Counting the levels of a sum of two powers

In the continuum in three dimensions, H = −∇² + V(r) (ħ = 1, mass ½), with V(r) = r^(3/2) − 1/√r. For E = 14, 10 and 7, limit the number N(ℓ) of levels below E with angular momentum ℓ, and the total Σ(2ℓ + 1)N(ℓ).

Limits and their constants are rounded outwards to the digits shown (lower ones down, upper ones up), before being turned into whole counts. The tables' limits and the percentages come from the printed numbers.

In t = ln r, N(ℓ) counts the levels of −d²/dt² − q below −λ², where λ = ℓ + ½ and q = r²(E − V). At E = 14, q = r^(3/2) + 14r² − r^(7/2), which peaks at r ≈ 4.1 and vanishes at 5.92. As q ≤ 104.11 ≤ 10.5², only ℓ ≤ 9 can count (Hardy). Each nodal interval needs its own share of ∫q₊^p dt, where q₊ = max(q, 0) (Bargmann for p = 1, otherwise Glaser–Martin–Grosse–Thirring):
∫q₊ dt ≈ 110.70, times 1/2, gives N ≤ 55.35/λ
∫q₊² dt ≈ 7721.0, times 3/16, gives N ≤ 1448/λ³
∫q₊⁴ dt ≈ 5.7551×10⁷, times 945/8192, gives N ≤ 6639000/λ⁷
∫√q₊ dt ≈ 16.9487, times 2/π, gives N ≤ 10.79, as V is monotonic (Calogero–Cohn)
Solvable wells in t, with y ∝ r^b, give both limits. Morse's c + A(2y − y²) has ⌈(√A − √(λ² − c))/|b| − ½⌉ levels. Pöschl and Teller's c + Ay/(1 + y)² has ⌈(√(A + b²/4) − 2√(λ² − c))/b − ½⌉ levels. A negative count means none. Interval arithmetic proves:
(a) Aimed at ℓ = 0, y = (r/4.1)² allows q ≥ 100(2y − y²), so N ≥ ⌈4.500 − λ/2⌉.
(b) Aimed at ℓ = 6, y = (r/3.7)⁴ allows q ≤ 21.68 + 364y/(1 + y)², so N ≤ ⌈4.296 − √(λ² − 21.68)/2⌉ for λ² > 21.68.
(c) Aimed at ℓ = 0, y = (r/3.9)^(3/2) allows q ≤ 110(2y − y²), so N ≤ ⌈6.493 − 2λ/3⌉.
The table has the three integral limits that depend on λ, which are to be rounded down, and the lettered ones, which are to be rounded up. Then come the range that all the limits prove, Calogero and Cohn's included, and the true N from a validated node count.
ℓ | p=1 | p=2 | p=4 | (a) | (b) | (c) | proved | N
0 | 110.7 | 11600 | 850000000 | 4.25 | none | 6.16 | 5–7 | 5
1 | 36.9 | 430 | 389000 | 3.75 | none | 5.50 | 4–6 | 5
2 | 22.2 | 92.7 | 10900 | 3.25 | none | 4.83 | 4–5 | 4
3 | 15.9 | 33.8 | 1040 | 2.75 | none | 4.16 | 3–5 | 4
4 | 12.3 | 15.9 | 178 | 2.25 | none | 3.50 | 3–4 | 3
5 | 10.1 | 8.71 | 43.7 | 1.75 | 2.84 | 2.83 | 2–3 | 3
6 | 8.52 | 5.28 | 13.6 | 1.25 | 2.03 | 2.16 | 2–3 | 2
7 | 7.38 | 3.44 | 4.98 | 0.75 | 1.36 | 1.50 | 1–2 | 1
8 | 6.52 | 2.36 | 2.08 | 0.25 | 0.75 | 0.83 | 1 | 1
9 | 5.83 | 1.69 | 0.96 | −0.25 | 0.16 | 0.16 | 0 | 0
The total, 186, is bracketed by 5 + 12 + 20 + 21 + 27 + 22 + 26 + 15 + 17 = 165 and 7 + 18 + 25 + 35 + 36 + 33 + 39 + 30 + 17 = 240. For ℓ ≤ 9, Bargmann alone allows 1057, and all the integrals 482. Numerically, as λ rises from ½, N drops at λ ≈ 1.71, 3.63, 5.52, 7.40 and 9.27. These have Σλ ≈ 27.53 and Σλ³ ≈ 1423, which are 50% and 98% of their Lieb–Thirring limits, 55.35 and 1448.

At E = 10, q = r^(3/2) + 10r² − r^(7/2), which peaks at r ≈ 3.3 and vanishes at 4.78. As q ≤ 49.62 ≤ 7.5², only ℓ ≤ 6 can count. The integrals are about 52.9863, 1760.01, 2978800 and 11.775, so N ≤ 26.494/λ, 330.1/λ³, 343700/λ⁷ and 7.50.
(a) Aimed at ℓ = 0, y = (r/3.3)² allows q ≥ 49(2y − y²), so N ≥ ⌈3.000 − λ/2⌉.
(b) Aimed at ℓ = 0, y = (r/3.3)^(3/2) allows q ≤ 51(2y − y²), so N ≤ ⌈4.261 − 2λ/3⌉.
ℓ | p=1 | p=2 | p=4 | (a) | (b) | proved | N
0 | 52.99 | 2650 | 44000000 | 2.75 | 3.93 | 3–4 | 3
1 | 17.7 | 97.9 | 20200 | 2.25 | 3.27 | 3–4 | 3
2 | 10.6 | 21.2 | 564 | 1.75 | 2.60 | 2–3 | 2
3 | 7.57 | 7.70 | 53.5 | 1.25 | 1.93 | 2 | 2
4 | 5.89 | 3.63 | 9.20 | 0.75 | 1.27 | 1–2 | 1
5 | 4.82 | 1.99 | 2.26 | 0.25 | 0.60 | 1 | 1
6 | 4.08 | 1.21 | 0.71 | −0.25 | −0.07 | 0 | 0
The total, 56, is bracketed by 3 + 9 + 10 + 14 + 9 + 11 = 56 and 4 + 12 + 15 + 14 + 18 + 11 = 74.

At E = 7, q = r^(3/2) + 7r² − r^(7/2), which peaks at r ≈ 2.6 and vanishes at 3.84. As q ≤ 23.19 ≤ 5.5², only ℓ ≤ 4 can count. The integrals are about 24.924, 386.37, 142680 and 8.1255, so N ≤ 12.47/λ, 72.45/λ³, 16460/λ⁷ and 5.18.
(a) Aimed at ℓ = 0, y = (r/2.6)² allows q ≥ 23(2y − y²), so N ≥ ⌈1.897 − λ/2⌉.
(b) Aimed at ℓ = 3, y = (r/2.6)^(3/2) allows q ≤ 0.21 + 23(2y − y²), so N ≤ ⌈2.698 − 2√(λ² − 0.21)/3⌉.
(c) Aimed at ℓ = 0, y = (r/2.5)^(3/2) allows q ≤ 24(2y − y²), so N ≤ ⌈2.766 − 2λ/3⌉.
ℓ | p=1 | p=2 | p=4 | (a) | (b) | (c) | proved | N
0 | 24.94 | 580 | 2110000 | 1.64 | 2.57 | 2.44 | 2–3 | 2
1 | 8.32 | 21.5 | 964 | 1.14 | 1.75 | 1.77 | 2 | 2
2 | 4.99 | 4.64 | 26.97 | 0.64 | 1.06 | 1.10 | 1–2 | 1
3 | 3.57 | 1.69 | 2.56 | 0.14 | 0.39 | 0.44 | 1 | 1
4 | 2.78 | 0.80 | 0.45 | −0.36 | −0.28 | −0.23 | 0 | 0
The total, 20, is bracketed by 2 + 6 + 5 + 7 = 20 and 3 + 6 + 10 + 7 = 26.